Lattice gas on the maple-leaf lattice, with V₁, V₁′, V₁″, V₂ and V₂′

The infinite maple-leaf lattice consists of the integer points (x, y) with x + 3y not divisible by 7, with metric R² = x² + xy + y². Each site has an occupation n = 0 or 1, and H = Σ V nᵢnⱼ, counting each pair once, with couplings labelled by symmetry class.

class | R² | example | pairs per site
1 | 1 | (1,0) to (2,0) | 1
1′ | 1 | (1,0) to (0,1) | 1
1″ | 1 | (0,1) to (1,1) | 1/2
2 | 3 | (−1,0) to (0,1) | 1
2′ | 3 | (2,0) to (0,1) | 1

Bound the least energy per site E₀ at each density θ from 0 to 1/2, for (V₁, V₁′, V₁″, V₂, V₂′) = (20, 5, 10, 8, 10), (12, 11, 2, 1, −6), (10, 6, 7, 3, 3) and (10, 4, 8, 1, 4).

With spatial averages θ = ⟨n⟩ and P = ⟨nᵢnⱼ⟩, the energy per site is E = V₁P₁ + V₁′P₁′ + (1/2)V₁″P₁″ + V₂P₂ + V₂′P₂′. An inequality that holds in every state of a small cluster can be averaged over all the cluster's symmetry images. That makes it a linear constraint on these moments in any configuration, periodic or not. Below, a, b, c, … are the values on a cluster's sites, in order, and brackets give the classes of their pairs. Coexisting domains of two structures attain the chord between their points (θ, E). Kanamori's method proves a chord to be E₀ by writing E minus the chord as a sum of nonnegative terms.

For (20, 5, 10, 8, 10), E = 20P₁ + 5P₁′ + 5P₁″ + 8P₂ + 10P₂′. A search of periodic cells suggests these structures, with moments (θ, P₁, P₁′, P₁″, P₂, P₂′):
I: the empty lattice; (0, 0, 0, 0, 0, 0); E = 0
II: particles only at (0,−1), (2,−1), (0,1), (2,1), (0,3), (0,5), with periods (6,−2), (2,4) (24-site cell); (1/4, 0, 0, 0, 0, 0); E = 0
III: particles only where 2x − y ≡ 3, 4 mod 7 (6-site cell); (1/3, 0, 0, 1/3, 0, 0); E = 5/3
IV: particles only where 2x − y ≡ 1, 3, 6, 9, 12, 15, 18, 20 mod 21 (18-site cell); (4/9, 1/9, 2/9, 2/9, 1/9, 0); E = 16/3
V: vacancies only where 2x − y ≡ 1, 3, 6, 9, 12, 15, 18, 20 mod 21 (18-site cell); (5/9, 2/9, 1/3, 1/3, 2/9, 1/9); E = 32/3

Chord I–II is exact, as E = 20P₁ + 5P₁′ + 5P₁″ + 8P₂ + 10P₂′ ≥ 0.
On the rhombus a (1,0), b (2,0), c (0,1), d (1,1) [ab, ad, bd in class 1; ac in 1′; cd in 1″; bc in 2′], the integer N = a+b+c+d has ⟨N⟩ = 4θ and ⟨N²⟩ = 4θ + 6P₁ + 2P₁′ + 2P₁″ + 2P₂′, so (N−1)(N−2) ≥ 0 gives L₁ = 1 − 4θ + 3P₁ + P₁′ + P₁″ + P₂′ ≥ 0.
Chord II–III is exact, as E − (20θ − 5) = 5L₁ + 5P₁ + 8P₂ + 5P₂′ ≥ 0.
On the equilateral triangle a (1,−1), b (−1,0), c (0,1) [all pairs in class 2], (a+b+c−1)(a+b+c−2) ≥ 0 gives L₂ = 1 − 3θ + 3P₂ ≥ 0.
On (1,0), (2,0), (1,1) [all pairs in class 1], (a+b+c−1)(a+b+c−2) ≥ 0 gives L₃ = 1 − 3θ + 3P₁ ≥ 0.
Chord III–IV is exact, as E − (33θ − 28/3) = 5L₁ + (8/3)L₂ + (5/3)L₃ + 5P₂′ ≥ 0.
On (2,0), (0,1), (1,1) [ac in 1; bc in 1″; ab in 2′], (a+b+c−1)(a+b+c−2) ≥ 0 gives L₄ = 1 − 3θ + P₁ + P₁″ + P₂′ ≥ 0.
On (1,0), (2,0), (0,1) [ab in 1; ac in 1′; bc in 2′], (a+b+c−1)(a+b+c−2) ≥ 0 gives L₅ = 1 − 3θ + P₁ + P₁′ + P₂′ ≥ 0.
Chord IV–V is exact, as E − (48θ − 16) = (8/3)L₂ + (10/3)L₃ + 5L₄ + 5L₅ ≥ 0.

So at chemical potential μ the ground state has θ = 1/4 for 0 < μ < 20, θ = 1/3 for 20 < μ < 33 and θ = 4/9 for 33 < μ < 48. A linear program at fixed θ also bounds E₀, starting from the range that the one-site moment leaves each term alone (Fréchet's inequalities). The table gives its bound at the θ of II, III and IV as larger clusters are admitted, and the worst gap there, relative to the 112/27 by which IV beats a random arrangement with the same θ, which has E = 256/27.

θ | 1/4 | 1/3 | 4/9 | gap
each term alone (Fréchet) | 0 | 0 | 0 | 129%
plus L on ≤ 3 sites | 0 | 0 | 16/3 | 40%
plus L on ≤ 4 sites | 0 | 5/3 | 16/3 | 0

For (12, 11, 2, 1, −6), E = 12P₁ + 11P₁′ + P₁″ + P₂ − 6P₂′. The candidates are:
I: θ = 0, E = 0
VI: particles only at (0,−1), (2,0), (0,1), (3,1), (5,1), (0,4), with periods (6,−2), (2,4) (24-site cell); (1/4, 0, 0, 0, 0, 1/4); E = −3/2
VII: particles only where x − y ≡ 0 mod 3 (18-site cell); (1/3, 0, 0, 0, 1/3, 1/3); E = −5/3
VIII: particles only where x − 4y ≡ 1, 2, 4, 10, 12, 13, 16, 19 mod 21 (18-site cell); (4/9, 1/9, 0, 2/9, 1/3, 1/3); E = −1/9
IX: particles only where 2x − y ≡ 1, 2, 5, 6, 10, 11 mod 14 (12-site cell); (1/2, 1/6, 0, 1/3, 1/2, 1/3); E = 5/6

On the sites of L₅, (a−b+c)(a−b+c−1) ≥ 0 gives L₆ = θ − P₁ + P₁′ − P₂′ ≥ 0.
Chord I–VI is exact, as E + 6θ = 6L₆ + 18P₁ + 5P₁′ + P₁″ + P₂ ≥ 0.
On a (1,0), b (0,1), c (1,1), d (2,1), e (0,2), add these lines, whose means follow the arrows:
  −(b + c + e) → −3θ
  be → P₁
  ab + cd + ce → 3P₁′
  bc → P₁″
  de → P₂
  −ad → −P₂′
Over 2⁵ states the least sum is −1, so L₇ = 1 − 3θ + P₁ + 3P₁′ + P₁″ + P₂ − P₂′ ≥ 0.
Chord VI–VII is exact, as E − (−2θ − 1) = 5L₆ + L₇ + 16P₁ + 3P₁′ ≥ 0.
Chord VII–VIII is exact, as E − (14θ − 19/3) = (16/3)L₃ + 5L₆ + L₇ + 3P₁′ ≥ 0.
On (1,0), (−1,1), (0,1) [ac, bc in 1′; ab in 2], (a+b+c−1)(a+b+c−2) ≥ 0 gives L₈ = 1 − 3θ + 2P₁′ + P₂ ≥ 0.
On (1,0), (0,1), (1,1) [ac in 1; ab in 1′; bc in 1″], (a+b+c−1)(a+b+c−2) ≥ 0 gives L₉ = 1 − 3θ + P₁ + P₁′ + P₁″ ≥ 0.
Chord VIII–IX is exact, as E − (17θ − 23/3) = (17/3)L₃ + 6L₆ + L₈ + L₉ + 2P₁′ ≥ 0.
So θ = 1/4 for −6 < μ < −2, θ = 1/3 for −2 < μ < 14 and θ = 4/9 for 14 < μ < 17. At θ = 1/2 the linear program's bound, with Fréchet's inequalities always kept, drops from 5/6 to −2 without L₃, −1/6 without L₆, 2/3 without L₈ and 2/3 without L₉. No other single L matters there.

For (10, 6, 7, 3, 3), E = 10P₁ + 6P₁′ + (7/2)P₁″ + 3P₂ + 3P₂′. The candidates are:
I: θ = 0, E = 0
II: θ = 1/4, E = 0
X: particles only at (2,−2), (4,−2), (−2,−1), (0,−1), (2,0), (−2,1), (0,1), (3,1), (−1,3), (2,3), (4,3), (0,4), with periods (7,0), (0,7) (42-site cell); (2/7, 0, 0, 0, 0, 1/7); E = 3/7
XI: particles only where 2x − y ≡ 1, 5, 9, 13 mod 14 (12-site cell); (1/3, 0, 0, 1/6, 0, 1/6); E = 13/12
XII: particles only where x − 4y ≡ 1, 3, 5, 9, 11, 13, 16, 19 mod 21 (18-site cell); (4/9, 1/9, 1/9, 1/9, 1/9, 2/9); E = 19/6
XIII: particles only where y ≡ 0 mod 2 (12-site cell); (1/2, 1/6, 1/6, 1/6, 1/6, 1/6); E = 17/4

Chord I–II is exact, as E = 10P₁ + 6P₁′ + (7/2)P₁″ + 3P₂ + 3P₂′ ≥ 0.
Chord II–X is exact, as E − (12θ − 3) = 3L₁ + P₁ + 3P₁′ + (1/2)P₁″ + 3P₂ ≥ 0.
Chord X–XI is exact, as E − ((55/4)θ − 7/2) = (13/4)L₁ + (1/4)L₇ + 2P₁′ + (11/4)P₂ ≥ 0.
On a (1,0), b (2,0), c (0,1), d (1,1), e (2,1), f (0,2), add:
  −(a + b + c + e + f) − 2d → −7θ
  ab + ad + bd + cf → 4P₁
  ac + de + df → 3P₁′
  be + cd → 2P₁″
  ef → P₂
Over 2⁶ states the least sum is −2, so L₁₀ = 2 − 7θ + 4P₁ + 3P₁′ + 2P₁″ + P₂ ≥ 0.
Chord XI–XII is exact, as E − ((75/4)θ − 31/6) = 3L₁ + (13/24)L₂ + (9/8)L₈ + (1/4)L₁₀ ≥ 0.
Chord XII–XIII is exact, as E − ((39/2)θ − 11/2) = 3L₁ + (7/12)L₂ + (1/6)L₃ + (5/4)L₈ + (1/2)L₉ ≥ 0.
So θ = 1/4 for 0 < μ < 12, θ = 2/7 for 12 < μ < 55/4, θ = 1/3 for 55/4 < μ < 75/4 and θ = 4/9 for 75/4 < μ < 39/2. At θ = 1/2 the linear program's bound drops from 17/4 to 101/24 without L₂, 101/24 without L₃ and 101/24 without L₉. No other single L matters there.

For (10, 4, 8, 1, 4), E = 10P₁ + 4P₁′ + 4P₁″ + P₂ + 4P₂′. The candidates are:
I: θ = 0, E = 0
II: θ = 1/4, E = 0
XIV: particles only at (0,−1), (2,0), (4,0), (0,1), (0,2), (2,2), (4,2), (0,4), with periods (6,−2), (2,4) (24-site cell); (1/3, 1/12, 0, 0, 0, 1/12); E = 7/6
XV: particles only where 3x − 5y ≡ 1, 2, 8, 9, 15, 18, 19, 24, 25, 30, 31, 34, 40, 41, 47, 48 mod 49 (42-site cell); (8/21, 1/7, 1/21, 0, 1/21, 1/21); E = 13/7
XVI: particles only where 2x − y ≡ 1, 3, 5, 9, 11 mod 14 (12-site cell); (5/12, 1/6, 1/12, 0, 1/12, 1/12); E = 29/12
XIII: θ = 1/2, E = 23/6

Chord I–II is exact, as E = 10P₁ + 4P₁′ + 4P₁″ + P₂ + 4P₂′ ≥ 0.
On (0,1), (2,1), (0,2) [ac in 1; bc in 2; ab in a further class 3′, with R² = 4], (b+c−a)(b+c−a−1) ≥ 0 gives θ − P₁ + P₂ − P₃′ ≥ 0. On a (1,0), b (2,0), c (0,1), d (1,1), e (2,1) [ab, ad, bd in 1; ac, de in 1′; be, cd in 1″; ae, bc in 2′; ce in 3′], N = a+b+c+d+e has ⟨N⟩ = 5θ and ⟨N²⟩ = 5θ + 6P₁ + 4P₁′ + 4P₁″ + 4P₂′ + 2P₃′, so (N−1)(N−2) ≥ 0 gives 1 − 5θ + 3P₁ + 2P₁′ + 2P₁″ + 2P₂′ + P₃′ ≥ 0. Adding these two cancels P₃′ and leaves L₁₁ = 1 − 4θ + 2P₁ + 2P₁′ + 2P₁″ + P₂ + 2P₂′ ≥ 0.
Chord II–XIV is exact, as E − (14θ − 7/2) = 3L₁ + (1/2)L₁₁ + (1/2)P₂ ≥ 0.
Chord XIV–XV is exact, as E − ((29/2)θ − 11/3) = 3L₁ + (1/6)L₂ + (1/2)L₁₁ ≥ 0.
On (0,1), (2,1), (0,2) [ac in 1; bc in 2; ab in 3′], (b+c−a)(b+c−a−1) ≥ 0 gives θ − P₁ + P₂ − P₃′ ≥ 0. On a (2,−1), b (1,0), c (2,0), d (0,1), e (1,1), f (2,1) [bc, be, ce in 1; ac, bd, ef in 1′; ab, cf, de in 1″; ae, bf, cd in 2′; ad, af, df in 3′], N = a+b+c+d+e+f has ⟨N⟩ = 6θ and ⟨N²⟩ = 6θ + 6P₁ + 6P₁′ + 6P₁″ + 6P₂′ + 6P₃′, so (N−2)(N−3) ≥ 0 gives 1 − 4θ + P₁ + P₁′ + P₁″ + P₂′ + P₃′ ≥ 0. Adding these two cancels P₃′ and leaves L₁₂ = 1 − 3θ + P₁′ + P₁″ + P₂ + P₂′ ≥ 0.
Chord XV–XVI is exact, as E − ((47/3)θ − 37/9) = (10/3)L₁ + (1/9)L₂ + (2/3)L₁₂ ≥ 0.
Chord XVI–XIII is exact, as E − (17θ − 14/3) = 3L₁ + (1/6)L₂ + L₄ + (1/2)L₈ ≥ 0.
So θ = 1/4 for 0 < μ < 14, θ = 1/3 for 14 < μ < 29/2, θ = 8/21 for 29/2 < μ < 47/3 and θ = 5/12 for 47/3 < μ < 17. At θ = 1/2 the linear program's bound drops from 23/6 to 67/18 without L₄. No other single L matters there.

The searches whose results were kept took 0.3 s, with candidate clusters and inequalities already listed.